Charge transfer with six strictly correlated electrons on 7 sites of a square lattice

A finite lattice model has six electrons, at most two per site. The sites are A (2,0), B (0,1), C (1,1), D (2,1), E (3,1), F (1,2), G (3,2):

      A
  B C D E
    F   G

The screened pair energy 120 exp(−r/2)/r is rounded to w = 73, 42, 22, 18, 9, 8 at squared distances r² = 1, 2, 4, 5, 9, 10. A pair on one site has w = 110. For 0 ≤ x ≤ 1 the mean occupations are ρ = A x, B 0.6, C 1.9 − x, D 0.8, E 0.7, F 0.1 + x, G 1.9 − x. A plan is a mixture of configurations (lists of occupied sites) with these means, and V(x) is the least mean repulsion of any plan.

The pair energies are
    A   B   C   D   E   F   G
A 110  18  42  73  42  18  18
B     110  73  22   9  42   8
C         110  73  22  73  18
D             110  73  42  42
E                 110  18  73
F                     110  22
G                         110

Lower bounds. For a potential u on the sites, let c be the least of repulsion minus summed u over the 357 configurations. Averaging over a plan gives V(x) ≥ c + Σ u_i ρ_i(x), a line of slope u_A + u_F − u_C − u_G. Each u below is optimal at the stated x, and a configuration that attains c is in brackets.
1. At x = 0, u = (0, 9, 144, 141, 88, 46, 86) has c = 644 − 548 = 96 (ACCEGG) and Σuρ = 621.4 − 184x, so V ≥ 717.4 − 184x.
2. At x = 1, u = (25, 0, 115, 139, 65, 83, 16) has c = 496 − 304 = 192 (ABCEFG) and Σuρ = 413.9 − 23x, so V ≥ 605.9 − 23x.
3. Lines 1 and 2 cross at x ≈ 0.69, where u = (31, 0, 121, 151, 77, 36, 55) has c = 583 − 413 = 170 (ABCDGG) and Σuρ = 512.7 − 109x, so V ≥ 682.7 − 109x.
4. Lines 1 and 3 cross at x ≈ 0.46, where u = (0, 2, 123, 120, 60, 32, 65) has c = 583 − 375 = 208 (ABCDGG) and Σuρ = 499.6 − 156x, so V ≥ 707.6 − 156x.
5. Lines 2 and 3 cross at x ≈ 0.89, where u = (25, 0, 115, 139, 65, 36, 49) has c = 583 − 377 = 206 (ABCDGG) and Σuρ = 471.9 − 103x, so V ≥ 677.9 − 103x.
6. Lines 1 and 4 cross at x = 0.35, where u = (0, 2, 144, 141, 81, 46, 79) has c = 611 − 494 = 117 (ACCEFG) and Σuρ = 599 − 177x, so V ≥ 716 − 177x.
7. Lines 3 and 4 cross at x ≈ 0.53, where u = (31, 0, 121, 151, 91, 36, 69) has c = 583 − 441 = 142 (ABCDGG) and Σuρ = 549.1 − 123x, so V ≥ 691.1 − 123x.

Upper bounds. At both ends, and wherever the highest line changes, a plan attains it:
x = 0: 0.4 CCDEGG + 0.3 BCCDGG + 0.2 BCCEGG + 0.1 BCDEFG costs 0.4·785 + 0.3·706 + 0.2·653 + 0.1·610 = 717.4.
Lines 1 and 6, x = 1.4/7 = 0.2: 0.3 BCCDGG + 0.3 BCDEFG + 0.2 ACCEGG + 0.2 CCDEGG costs 0.3·706 + 0.3·610 + 0.2·644 + 0.2·785 = 680.6.
Lines 6 and 4, x = 8.4/21 = 0.4: 0.3 BCDEFG + 0.2 ACCEFG + 0.2 ACCEGG + 0.2 BCDDGG + 0.1 BCCDGG costs 0.3·610 + 0.2·611 + 0.2·644 + 0.2·703 + 0.1·706 = 645.2.
Lines 4 and 7, x = 16.5/33 = 0.5: 0.3 ACCEFG + 0.3 BCDEFG + 0.2 BCDDGG + 0.1 ABCDGG + 0.1 ACCEGG costs 0.3·611 + 0.3·610 + 0.2·703 + 0.1·583 + 0.1·644 = 629.6.
Lines 7 and 3, x = 8.4/14 = 0.6: 0.4 ACCEFG + 0.2 ABCDGG + 0.2 BCDEFG + 0.1 BCDDGG + 0.1 BDDEFG costs 0.4·611 + 0.2·583 + 0.2·610 + 0.1·703 + 0.1·640 = 617.3.
Lines 3 and 5, x = 4.8/6 = 0.8: 0.4 ACCEFG + 0.2 ABDDFG + 0.2 BCDEFG + 0.1 ABCDGG + 0.1 ABDEFG costs 0.4·611 + 0.2·594 + 0.2·610 + 0.1·583 + 0.1·520 = 595.5.
Lines 5 and 2, x = 72/80 = 0.9: 0.4 ACCEFG + 0.3 ABDDFG + 0.1 ABCEFG + 0.1 ABDEFG + 0.1 BCDEFG costs 0.4·611 + 0.3·594 + 0.1·496 + 0.1·520 + 0.1·610 = 585.2.
x = 1: 0.4 ACCEFG + 0.3 ABDDFG + 0.1 ABCEFG + 0.1 ABDEFF + 0.1 ABDEFG costs 0.4·611 + 0.3·594 + 0.1·496 + 0.1·587 + 0.1·520 = 582.9.
Mixing neighbouring plans attains it in between, so V is exact throughout. Its greatest sag below its end-to-end chord is 20.55, and relative to that the largest gap was 84% with 2 lines, 15% with 3, 5.1% with 4 or 5 and 4.8% with 6.

At a kink two potentials are optimal, so their difference stops a combination of counts n from fluctuating:
x | slope | in every optimal plan
0.2 | −184 → −177 | n(BEG) = 3
0.4 | −177 → −156 | 3n(AB) + n(FG) = 5
0.5 | −156 → −123 | 11n(BC) + 9n(FG) = 40
0.6 | −123 → −109 | n(EG) = 2
0.8 | −109 → −103 | n(BF) − n(DE) = 0
0.9 | −103 → −23 | 47n(F) − 33n(G) = 14
For any bias b between −103 and −23, V(x) − bx is least at x = 0.9.